Weighted clusters for a compass-type model on the Cairo pentagonal lattice, K = (−1, −1, −1)

Spins 1/2 with Pauli matrices σ = (X, Y, Z) sit on the infinite Cairo pentagonal lattice (the dual of the tiling 3².4.3.4). Its 2D cell has six sites (A1, A2, B1 to B4), and B3(0,−1) is B3 shifted by (0,−1) cells. Each cell's ten bonds form three symmetry classes:
class 1, K₁ = −1: x-bonds A1–B1, A1–B2, A2–B3(0,−1), A2–B4 (making three-site paths)
class 2, K₂ = −1: y-bonds A1–B3, A1–B4(−1,0), A2–B1(1,−1), A2–B2 (making three-site paths)
class 3, K₃ = −1: y-bonds B1–B2(0,1), B3–B4 (making dimers)
H = Σ K σᵞᵢσᵞⱼ counts each bond once. Here γ is the bond's own axis. Bound the ground-state energy per site, e.

Bounds are rounded outwards (lower ones down, upper ones up). Gaps and percentages come from the printed numbers.

Let k₁, k₂, k₃ be the means of ⟨σᵞσᵞ⟩ over each class. Then e = −(2/3)k₁ − (2/3)k₂ − (1/3)k₃. A site's half of its bonds splits by axis into anticommuting sums, with norms (1, 1) at A1 and (0.5, 1) at B1. Their squares add, so e ≥ −(1/3)√(1² + 1²) − (2/3)√(0.5² + 1²) ≥ −1.2168.

Any state bounds e from above. These repeat a unit along the given cell vectors, perhaps with commuting or disjoint gates on top, so that interval arithmetic can evaluate them on the infinite lattice.
optimized unit | repeated by | e ≤
six unentangled spins | (1,0) (0,1) | −1 + 10⁻⁶
six spins with 10 commuting gates exp(−iθSᶻSᶻ), one a bond, in local axes | (1,0) (0,1) | −1.0843
one 12-site cluster | (1,0) (0,2) | −1.0633
one 12-site cluster joined by three 4-site gates | (1,0) (0,2) | −1.0854

For Anderson's cluster bound, spread one cell's total couplings, −4 for k₁, −4 for k₂ and −2 for k₃, over the matching terms in a cluster, to make an operator W. Averaged over its symmetry copies, ⟨W⟩ = 6e in the ground state, so e ≥ λ/6 for its lowest eigenvalue λ. The weights can be tuned, and other terms added with weights that cancel over equivalent places, since neither changes that average. These are five of 36 clusters tried with tuned weights, each the best trade-off of bound and simplicity in its size range, except III, picked as a weaker contrast:
I, a pentagon with one of its seven neighbours: A1, B2, A2, B4, B3, B1
II, a class-2 bond with its five neighbours and one further site: A1, B3, B4, B1, B2, A2(0,1), B4(−1,0), A2
III, a class-3 bond with its four neighbours and two further sites: B1, B2(0,1), A1, A1(0,1), A2(0,1), A2(−1,1), B3, B4(−1,1)
IV, A1 with its four neighbours and six further sites: A1, B1, B2, B3, B4(−1,0), B4, B3(−1,0), A2, A2(−1,1), A2(−1,0), A2(0,1)
V, A1 with its four neighbours and eight further sites: A1, B1, B2, B3, B4(−1,0), B4, B3(−1,0), A2, A2(−1,1), A2(−1,0), A2(0,1), B1(1,0), B2(−1,0)

The table has certified lower bounds on e, with the number of free weights in brackets. The gap is from a row's best bound to the best trial state's energy, relative to that energy's magnitude, 1.0854.
cluster | sites | bonds by class | equal weights | tuned weights | added pair terms | added four-site terms | gap | seconds
I | 6 | 3+2+1 | −1.1518 | −1.1378 (3) | −1.1378 (12) | none free | 4.8% | 0.1
II | 8 | 4+3+1 | −1.1099 | −1.1031 (5) | −1.1028 (33) | not run | 1.6% | 0.3
III | 8 | 4+4+1 | −1.1368 | −1.1241 (2) | −1.1241 (9) | not run | 3.6% | 0.1
IV | 11 | 6+4+2 | −1.1026 | −1.0959 (3) | −1.0959 (21) | not run | 0.97% | 1
V | 13 | 6+6+2 | −1.1180 | −1.0959 (4) | −1.0952 (39) | not run | 0.90% | 53
On V, tuned weights close 68% of the gap from −1.1180 and added pair terms 2.1%.

Number the sites of IV from 1 to 11. Each row's terms share its weight evenly.
for | terms | equal weight | mean in a ground state of that W | tuned weight
k₁ | 1–2, 1–3 | −4/3 | 0.264 | −1.7
k₁ | 4–11, 5–10 | −4/3 | 0.359 | −1.5
k₁ | 6–8, 7–9 | −4/3 | 0.351 | −0.8
k₂ | 1–4, 1–5 | −2 | 0.874 | −3.1
k₂ | 2–9, 3–8 | −2 | 0.904 | −0.9
k₃ | 4–6, 5–7 | −2 | 0.881 | −2
Equal weights let k₁ be 0.264 on 1–2 but 0.359 on the equivalent 4–11. Tuning gives these two terms the weights −0.85 and −0.75, and both means become 0.315 in a mixture of the tuned W's lowest states. With these rounded weights, interval Cholesky factorization proves W ≥ −6.5758, so e ≥ −1.0960. The table's −1.0959 comes from a separate certificate, with the weights tuned to seven decimals.

The best lower bound is the table's entry for V with added pair terms, whose certificate isn't printed. So −1.0952 ≤ e ≤ −1.0854, which is 0.0854 to 0.0952 below the unentangled state's −1. Diagonalizing 12 sites with periods (1,1) (1,−1) gives an uncertified −1.0859.
uncertified mean | optimum of cluster V | best trial state | difference × coefficient in e
k₁ | 0.3196 | 0.2632 | 0.0376
k₂ | 0.8725 | 0.9001 | −0.0184
k₃ | 0.9010 | 0.9297 | −0.0096
The last column adds up to 0.0096, which differs from cluster V's gap of 0.0098 owing to rounding.

Retuning cluster IV, without added terms, at other values of K₂ gives these bounds, beside its uncertified means:
K₂ | e ≥ | k₁ | k₂ | k₃
−1.75 | −1.5587 | 0.18 | 0.95 | 0.97
−1.5 | −1.4007 | 0.21 | 0.94 | 0.95
−1.25 | −1.2458 | 0.25 | 0.92 | 0.94
−0.75 | −0.9563 | 0.43 | 0.78 | 0.84
−0.5 | −0.8449 | 0.67 | 0.53 | 0.67
0 | −0.7454 | 0.89 | 0.00 | 0.45
Used as a trial state at another K₂, the original ground state has energy e + ((2/3)k₂)(K₂ + 1), which can't be below that row's bound. Since e ≤ −1.0854, K₂ = −0.75 gives k₂ ≥ (−0.9563 + 1.0854)/(1/6) ≥ 0.774 and K₂ = −1.5 gives k₂ ≤ (−1.4007 + 1.0854)/(−1/3) ≤ 0.946.